The monomer–dimer gas on the kagome lattice with second neighbours

The infinite kagome lattice with second neighbours has sites A, B and C in each cell (r₁,r₂). The bonds are A–B, A–B(−1,0), A–B(0,−1), A–B(−1,1), A–C, A–C(−1,0), A–C(0,−1), A–C(1,−1), B–C, B–C(1,0), B–C(0,−1), B–C(1,−1) and their translates, where a bare letter means cell 0. Dimers cover bonds, no two sharing a site, with activity z = 1. Bound the pressure p = lim (ln Z)/N per site.

Bounds are rounded outwards (lower ones down, upper ones up), and the gaps between them come from the printed numbers.

By Heilmann–Lieb the matching polynomial's roots are real, with squares x ≤ 4(8 − 1) = 28. So p is the mean of g(x) = ½ ln(1 + x), whose derivatives alternate in sign. By Godsil, ⟨xᵏ⟩ counts closed walks of length 2k on the tree of self-avoiding paths.

From any site, the paths of 1, 2, … steps number 8, 56, 372, 2404, 15264, and the closed walks of 2, 4, … steps 8, 8² + 8×7 = 120, 8³ + 2×8×56 + 8×7² + 372 = 2172, then 43048 and 899768.
With ten rings of 3 bonds per cell, the mean first departs from that on the tree of all non-reversing paths at k = 3: 2192 − 6×10/3 = 2172.

For k = 0, 1, …, the moments mₖ = ⟨xᵏ⟩ begin 1, 8, 120, 2172, 43048, 899768, 19471392, 431780812. The means of (28 − x)xᵏ begin 20, 104, 1188, 17768, 305576, 5722112.

A Gauss, Radau or Lobatto rule replaces the spectrum by a few weighted nodes with the same moments up to order K, fixing none, one or both ends of x's range as nodes. The others are the roots of a polynomial that is orthogonal under the weight which vanishes at those ends. The rule integrates a Hermite interpolant of g, whose remainder has one sign, so rules with a node at 0 give lower bounds and the others upper bounds.
K = 1: Lobatto gives (5/7) g(0) + (2/7) g(28), so p ≥ 0.481.
   Gauss gives g(8), so p ≤ 1.099.
K = 2: Radau gives (7/15) g(0) + (8/15) g(15), so p ≥ 0.739.
   Radau gives (50/57) g(26/5) + (7/57) g(28) ≈ 0.800241 + 0.206764, so p ≤ 1.008.
K = 3: Lobatto gives (809/2079) g(0) + 0.5492 g(297/26) + (186/3017) g(28) ≈ 0 + 0.6919 + 0.1038, so p ≥ 0.795.
   Gauss, from the roots of 14x² − 303x + 744, gives 0.6764 g(2.824) + 0.3236 g(18.82) ≈ 0.454 + 0.483, so p ≤ 0.937.
K = 4: Radau, from the roots of 186x² − 5234x + 28011, gives 0.3020 g(0) + 0.4813 g(7.188) + 0.2167 g(20.95) ≈ 0 + 0.5060 + 0.3347, so p ≥ 0.840.
   Radau, from the roots of 809x² − 14488x + 27283, gives 0.59966 g(2.139) + 0.36728 g(15.77) + 0.033059 g(28) ≈ 0.343 + 0.518 + 0.056, so p ≤ 0.917.
K = 5: Lobatto, from the roots of 27283x² − 666970x + 2957654, gives 0.26807 g(0) + 0.45316 g(5.820) + 0.26061 g(18.63) + 0.018155 g(28) ≈ 0 + 0.4350 + 0.3879 + 0.0306, so p ≥ 0.853.
   Gauss, from the roots of 8459x³ − 292294x² + 2448230x − 2883508, gives 0.49254 g(1.403) + 0.35142 g(10.93) + 0.15604 g(22.22) ≈ 0.216 + 0.436 + 0.245, so p ≤ 0.897.
K = 6: Radau, from the roots of 720877x³ − 29527682x² + 338597890x − 941241824, gives 0.22315 g(0) + 0.39394 g(4.097) + 0.26464 g(13.84) + 0.11827 g(23.02) ≈ 0 + 0.3208 + 0.3569 + 0.1880, so p ≥ 0.865.
   Radau, from the roots of 5550101x³ − 171691966x² + 1246592570x − 1214488312, gives 0.4489 g(1.149) + 0.3468 g(9.287) + 0.1943 g(20.50) + 0.01004 g(28) ≈ 0.172 + 0.404 + 0.298 + 0.017, so p ≤ 0.891.

Gaps are relative to the last row's midpoint, p ≈ 0.877.
K | p ≥ | p ≤ | gap/p
6 | 0.865 | 0.891 | 3.0%
7 | 0.869 | 0.885 | 1.8%
8 | 0.8734 | 0.8825 | 1.0%
9 | 0.8746 | 0.8802 | 0.64%
These rules and 9 exact moments took 1 s. The Mayer series begins 4 − 30 + 362 − 5381 ≈ −5045, with growing terms. Over a range of z, K = 8 gives:
z | p ≥ | p ≤
1/4 | 0.45032 | 0.45060
1/2 | 0.6454 | 0.6476
1 | 0.8734 | 0.8825
2 | 1.125 | 1.152
4 | 1.392 | 1.449
10 | 1.757 | 1.871

The covered share of the sites is ρ = ⟨zx/(1 + zx)⟩. Its derivatives in x alternate too, and the rules without the top node are Padé approximants. These are the first few.
ρ ≤ 8z/(1 + 8z) ≤ 0.8889
ρ ≥ 8z/(1 + 15z) = 0.5000
ρ ≤ (112z + 744z²)/(14 + 303z + 744z²) ≤ 0.8068
ρ ≥ (1488z + 19552z²)/(186 + 5234z + 28011z²) ≥ 0.6293
ρ ≤ (67672z + 1323272z² + 2883508z³)/(8459 + 292294z + 2448230z² + 2883508z³) ≤ 0.7589
K = 9 gives 0.700 ≤ ρ ≤ 0.723. The Bethe approximation, which ignores rings, gives p ≈ 0.8801, and that is not excluded by the bounds. As z → ∞, the upper rule for ½⟨ln x⟩ puts the entropy of close-packed dimers at most 0.6772 per site, where the Brègman–Kahn–Lovász bound ln(8!)/16 is 0.6628.